The ground-state spin of Mn₁₂ as a cubane inside an eight-membered ring

Sites 1, 2, 3, 4 are Mn⁴⁺ (s = 3/2); sites 5…12 are Mn³⁺ (s = 2). H = Σ J Sᵢ·Sⱼ over 26 bonds (model values, cm⁻¹):
J = 48 on 1–5, 2–7, 3–9, 4–11
J = 44 on 1–6, 1–12, 2–6, 2–8, 3–8, 3–10, 4–10, 4–12
J = 6 on 1–2, 1–3, 1–4, 2–3, 2–4, 3–4
J = 4 on 5–6, 5–12, 6–7, 7–8, 8–9, 9–10, 10–11, 11–12
Without diagonalizing, which total spin from 0 to 22 has the least energy E(S)? M is the total Sᶻ.

Bounds, including those in the coupled state's steps, are rounded outwards (lower ones down, upper ones up). Differences and the percentage come from the printed bounds.

Lieb–Mattis fails on the loop 1–2–3–1, with its 3 antiferromagnetic bonds. A best collinear state turns 5…12 down and frustrates 14 bonds, for an energy −1841 + 2×209 = −1423 and |M| = 10.

S(A) sums the spins on the sites A, and a ⊗ b → c gives the sizes of two spins and of their sum. In a coupled state Sᵢ acts as gᵢS(A) (projection theorem), with g = 1 at first. Joining A to B adds the energy K times the product S(A)·S(B), where K = Σ J gᵢgⱼ over the bonds between them:
  Align S(6,7,8) to 6: g = 1/3, inner bonds 2×4×4 = 32.
  Align S(10,11,12) to 6: g = 1/3, inner bonds 2×4×4 = 32.
  S₂ with S(6,7,8), 3/2 ⊗ 6 → 9/2: product (24.75 − 3.75 − 42)/2 = −10.5, K = 2×44×(1/3) + 48×(1/3) = 136/3, energy −476; g scales by (3.75 − 10.5)/24.75 = −3/11 and 14/11.
  S(2,6,7,8) with S₉, 9/2 ⊗ 2 → 13/2: product (48.75 − 24.75 − 6)/2 = 9, K = 4×(14/33) = 56/33, energy 168/11; g scales by (24.75 + 9)/48.75 = 9/13 and 4/13.
  S₄ with S(10,11,12), 3/2 ⊗ 6 → 9/2: product (24.75 − 3.75 − 42)/2 = −10.5, K = 2×44×(1/3) + 48×(1/3) = 136/3, energy −476; g scales by (3.75 − 10.5)/24.75 = −3/11 and 14/11.
  S(2,6,7,8,9) with S(4,10,11,12), 13/2 ⊗ 9/2 → 11: product (132 − 48.75 − 24.75)/2 = 29.25, K = 6×(−3/11)×(−27/143) + 4×(4/13)×(14/33) = 3922/4719, energy 5883/242; g scales by (48.75 + 29.25)/132 = 13/22 and 9/22.
  S(2,4,6…12) with S₃, 11 ⊗ 3/2 → 19/2: product (99.75 − 132 − 3.75)/2 = −18, K = 2×6×(−27/242) + 2×44×(21/121) + 48×(2/11) = 2742/121, energy < −407.90; g scales by (132 − 18)/99.75 = 8/7 and −1/7.
  S(2,3,4,6…12) with S₅, 19/2 ⊗ 2 → 23/2: product (143.75 − 99.75 − 6)/2 = 19, K = 2×4×(24/121) = 192/121, energy 3648/121; g scales by (99.75 + 19)/143.75 = 19/23 and 4/23.
  S₁ with S(2…12), 3/2 ⊗ 23/2 → 10: product (110 − 3.75 − 143.75)/2 = −18.75, K = 2×6×(−2052/19481) + 6×(−19/161) + 48×(4/23) + 2×44×(456/2783) > 20.7947, energy < −389.90.
So min E ≤ 2×32 − 2×476 + 168/11 + 5883/242 − 407.90 + 3648/121 − 389.90 < −1616.0, with S = 10. A matrix-product state certifies E(10) ≤ −1693.9. Any sector with a lower bound above that is out.

Split H − 186M into solvable pieces and their symmetry images, whose minima add up to a lower bound. M′ is a piece's own M:
  20 S₁·S(5,6) − 70M′ is least at 3/2 ⊗ 4 → 5/2: 20×(−7.5) − 70×(5/2) = −325 [8 images]
  11 S₁·S(6,12) − 6M′ is least at 3/2 ⊗ 4 → 5/2: 11×(−7.5) − 6×(5/2) = −97.5; likewise S₂·S(6,8), S₃·S(8,10) and S₄·S(10,12)
  3 S₁·S(3,6,12) is least at 3/2 ⊗ 11/2 → 4: 3×(−9.75) = −29.25; likewise S₂·S(4,6,8), S₃·S(1,8,10) and S₄·S(2,10,12)
  3 S(1,2,6)² − 6M′ is least at spin 0: 3×0 − 6×0 = 0; likewise S(1,4,12)², S(2,3,8)² and S(3,4,10)²
  2 S(1,5,6)² − 14M′ is least at spin 5/2: 2×8.75 − 14×(5/2) = −17.5 [8 images]
Bonds in several pieces get their full J: 2×3 = 6 on 1–3; 2×20 + 2×4 = 48 on 1–5; 20 + 11 + 6 + 4 + 3 = 44 on 1–6 (and bonds equivalent by symmetry). The pieces' fields total 2×70 + 2×14 + 3×6 = 186 on 1, 2, 3, 4, 6, 8, 10, 12; 2×70 + 2×14 = 168 on 5, 7, 9, 11. The field missing on single spins costs at most 4×18×2 = 144. Subtract the squares' s(s+1) terms, 414. The sum is −8×325 − 4×97.5 − 4×29.25 − 8×17.5 − 144 − 414 = −3805, so at M = S, E(S) ≥ −3805 + 186S. That reaches −1693.9 at S ≈ 11.35, and excludes S ≥ 12.

A moment bound minimizes ⟨H⟩ requiring only ⟨O†O⟩ ≥ 0 for spin polynomials O of a given degree (at degree 3, scalars and vectors on connected sites), and that S² acts as S(S+1) in the moments used. Optimality adds two facts about a sector's lowest state: ⟨[H, Sᵢ·Sⱼ×Sₖ]⟩ = 0, and ⟨[O, [H, O]]⟩ ≥ 0 for O = Σ c Sᵢ·Sⱼ. Certified bounds on E(S) (costs are for S = 10), with a dash where one wasn't run:
S | multiplets | degree 1 (13 moments, <0.1 s) ≥ | degree 2 (330, 0.9 s) ≥ | + optimality (330, 2 s) ≥ | + degree 3 (2624, 26 s) ≥ | trial ≤
0 | 190,860 | −2000.7 | −1553.3 | – | – | –
1 | 548,370 | −2009.0 | −1561.8 | – | – | –
2 | 838,126 | −2024.3 | −1573.7 | – | – | –
3 | 1,029,896 | −2044.5 | −1587.9 | – | – | –
4 | 1,111,696 | −2067.9 | −1603.4 | – | – | –
5 | 1,090,176 | −2093.0 | −1619.4 | – | – | –
6 | 986,792 | −2119.0 | −1635.6 | – | – | –
7 | 831,276 | −2145.1 | −1651.6 | – | – | –
8 | 654,476 | −2171.0 | −1667.3 | – | – | –
9 | 482,456 | −2196.4 | −1682.6 | −1681.7 | −1676.1 | −1674.1
10 | 333,032 | −2221.1 | −1697.2 | −1696.6 | −1694.1 | −1693.9
11 | 214,996 | −2245.0 | −1512.6 | −1509.1 | −1496.4 | −1489.9
The spins not listed are already excluded.

Degree 1 removes none; degree 2 removes S = 0 to 9 and 11. E(10) is enclosed to 0.2 cm⁻¹ (0.012% of 1693.9). So the ground state has S = 10, as the collinear state suggests. The lowest level of another spin lies between −1676.1 + 1693.9 = 17.8 and −1674.1 + 1694.1 = 20 cm⁻¹ higher.

Uncertified mean ⟨Sᶻᵢ⟩ at M = S = 10 in the last relaxation (trial state in brackets): −1.21 (−1.21) on {1,2,3,4}, 1.87 (1.87) on {5,7,9,11}, 1.84 (1.84) on {6,8,10,12}.